A wire with seven sharp bends

A hard-walled strip of width 1 has mitred corners. Its centre line comes from infinity, turns 120° left at A, runs 2.5, turns 60° right at B, runs 1.5, turns 90° right at C, runs 2, turns 120° left at D, runs 2.5, turns 60° left at E, runs 3, turns 135° right at F, runs 2, turns 90° left at G, and goes on for ever. Bound the eigenvalues λₙ of −∇² below the continuum's edge π².

Bounds are rounded outwards (lower ones down, upper ones up), and the sector's radius is rounded down. Gaps and binding energies come from the printed numbers.

A 45° sector of radius 2.613 fits into the outer corner at F, out to the inner corner. The first zero of J₄ is below 7.589, so λ₁ ≤ (7.589/2.613)² ≤ 8.436, which is already below the edge.

Let the two leads start 1/4 beyond the first and last inner corners. Cut each lead off. A hard wall at the cut raises the levels. A Robin wall with the coefficient κ = √(t − ε), where t is that lead's threshold, can only lower any level that lies below the energy ε. With ε at the edge, finite elements (Lehmann–Goerisch from below, Ritz from above) bracket the count:

lead kept, in widths | Robin levels ≥ | hard levels ≤ | count | time
0 | 6.863, 7.490, 7.831, 9.218, 9.384, 10.13 | 6.941, 7.833, 8.535, 9.417, 10.12 | 4 to 5 | 1.2 s
1/2 | 6.896, 7.794, 7.835, 9.376, 9.405, 10.13 | 6.913, 7.833, 8.046, 9.396, 10.04 | 4 to 5 | 1.2 s
3/2 | 6.903, 7.829, 7.901, 9.386, 9.522, 10.12 | 6.907, 7.832, 7.924, 9.391, 9.706, 10.15 | 5 | 1.2 s

Putting ε at each level gives the lower bounds below, and trial tails that decay at the rate κ give the upper ones. Binding is the edge minus the upper bound.

n | κ | lower | upper | binding/edge | gap/binding
1 | 1.721 | 6.9043 | 6.9054 | 30.0% | 0.037%
2 | 1.427 | 7.83037 | 7.83096 | 20.7% | 0.029%
3 | 1.397 | 7.9092 | 7.9153 | 19.8% | 0.31%
4 | 0.6931 | 9.38875 | 9.38890 | 4.87% | 0.031%
5 | 0.5273 | 9.59086 | 9.59122 | 2.82% | 0.13%

So exactly five levels lie below the edge. By the same method, a lone bend has its lowest level in [9.7195, 9.7199] at 60°, [9.1690, 9.1702] at 90°, [7.9131, 7.9186] at 120° and [6.9769, 6.9784] at 135°. So by the upper bounds λ₁ binds 1.03 times as strongly as the sharpest bend alone. The table gives the trial probabilities (uncertified).

n | AB | BC | CD | DE | EF | FG | both ends
1 | <0.1% | <0.1% | <0.1% | <0.1% | 47.0% | 50.7% | 2.3%
2 | 1.5% | 3.9% | 49.7% | 43.7% | 0.2% | <0.1% | 1.0%
3 | 48.7% | 0.2% | 1.2% | 1.3% | <0.1% | <0.1% | 48.6%
4 | 12.4% | 51.0% | 23.2% | 10.4% | 1.4% | 0.1% | 1.5%
5 | 0.1% | 0.4% | 0.2% | 0.7% | 8.5% | 23.4% | 66.7%